O(4) quantum rotors on the hexagonal close-packed lattice

Each site of the infinite hexagonal close-packed lattice has a unit vector n with 4 components, whose squared angular momentum L² has levels l(l + 2). A site has 6 in-plane bonds and 6 interlayer bonds.
H = ½ Σ L_i² − Σ_in-plane n_i·n_j − 2 Σ_interlayer n_i·n_j.
Bound the ground-state energy per site, e.

Bounds are rounded outwards (lower ones down, upper ones up). Gaps come from the printed bounds.

Write the coupling as −9n·γn, where the matrix γ has 1/18 on in-plane bonds and 1/9 on interlayer bonds. Then −1 ≤ γ ≤ 1, and dropping L² gives e ≥ −9. Next give each bond the share |γ_ij| of its ends' kinetic energy. Its ground state is rotation invariant, and there it is |γ_ij| times the pendulum L² − 18 cos θ, with cos θ = n_i·n_j, which is tridiagonal on the zonal harmonics C_l, since cos θ C_l = ((l + 2)C_(l+1) + l C_(l−1))/(2l + 2). Its off-diagonal entries are negative, so putting any positive numbers in place of the C_l bounds it by the least ratio of a row's value to its C_l. Successive ratios C_l/C_(l−1) = 0.574, 0.406, 0.296, 0.222, 0.172, 0.161, 1, 1, … give at least −10.34. The shares add up to ½ per site, so e ≥ −5.170.

Completing a square gives L_i² ≥ div F_i − F_i² for any tangent field F_i. For a matrix B = b(γ), let F_i be the part of (Bn)_i tangent to the sphere, and s = n_i·(Bn)_i. Then L_i² ≥ 3(B_ii − s) + s² − (Bn)_i², and s² − 3s ≥ −9/4. What is left of H is a quadratic form in unit vectors, which its extreme eigenvalue bounds, so
e ≥ (3/2) tr b − 9/8 − ½ max(b² + 18γ),
with the trace taken per site and the maximum over −1 ≤ γ ≤ 1. Closed walks, with steps u = 1/18 and v = 1/9, give tr γ² = 6u² + 6v² = 5/54, tr γ³ = 12u³ + 36uv² = 13/486, tr γ⁴ = 90u⁴ + 360u²v² + 90v⁴ = 55/1944, tr γ⁵ = 360u⁵ + 2520u³v² + 1440uv⁴ = 155/8748 and tr γ⁶ = 2040u⁶ + 18900u⁴v² + 19440u²v⁴ + 1860v⁶ ≈ 0.0149, while tr γ = 0.
b = 3.46 − 2.6γ has tr b = 3.46 and b² + 18γ = 11.9716 + 0.008γ + 6.76γ² ≤ 18.74, so e ≥ −5.305.
b = 4.23 − 2.36γ − 1.72γ² has tr b ≈ 4.07074 and b² + 18γ = 17.8929 − 1.9656γ − 8.9816γ² + 8.1184γ³ + 2.9584γ⁴ ≤ 18.023, so e ≥ −4.031.
b = 4.24 − 2.17γ − 1.19γ² − 0.78γ³ has tr b ≈ 4.10895 and b² + 18γ = 17.9776 − 0.4016γ − 5.3823γ² − 1.4498γ³ + 4.8013γ⁴ + 1.8564γ⁵ + 0.6084γ⁶ ≤ 18.01, so e ≥ −3.967.
The spherical model's b = √(18 − 18γ) has tr b ≥ 4.1750 by Gauss quadrature, so e ≥ −3.863, which is the spin-wave energy less 9/8.

From above, independent rotors with |ψ|² = exp(κ cos θ) have ⟨cos θ⟩ = m(κ) = I₂(κ)/I₁(κ) and energy (3/8)κm − 9m². At κ = 7.2, m = 0.80016 and e ≤ −3.601. If |ψ|² is the distribution of the directions of correlated Gaussian vectors, the bound is only −2.800.

The table collects the lower bounds, by the degree of b. Gaps to −3.601 are relative to the best trial state's |e|, 3.601.
method | e ≥ | gap | seconds
single bonds | −5.170 | 44% | –
degree 1 | −5.305 | 47% | 0.005
degree 2 | −4.031 | 12% | 0.006
degree 3 | −3.967 | 10% | 0.007
degree 5 | −3.884 | 7.9% | 0.02
degree 8 | −3.866 | 7.4% | 0.09
square root | −3.863 | 7.3% | 0.2
So −3.863 ≤ e ≤ −3.601. Second-order perturbation theory gives −(3 × 1 + 3 × 4)/12 ≈ −1.250, above a trial state. Spin waves give −9 + 3/2 × 4.175 ≈ −2.74, above a trial state.

With N components, the coupling scaled as N(N − 1), and the better lower bound's gap relative to the size of the upper bound:
N | factor | e ≥ (bonds) | e ≥ (square root) | e ≤ | state | gap
2 | 1/6 | −0.923 | −0.773 | −0.693 | product | 12%
3 | 1/2 | −2.641 | −2.048 | −1.887 | product | 8.5%
5 | 5/3 | −8.51 | −6.23 | −5.84 | product | 6.7%
9 | 6 | −29.97 | −21.10 | −20.03 | product | 5.3%
16 | 20 | −98.79 | −68.09 | −65.10 | product | 4.6%
32 | 248/3 | −405.48 | −275.75 | −265.60 | Gaussian | 3.8%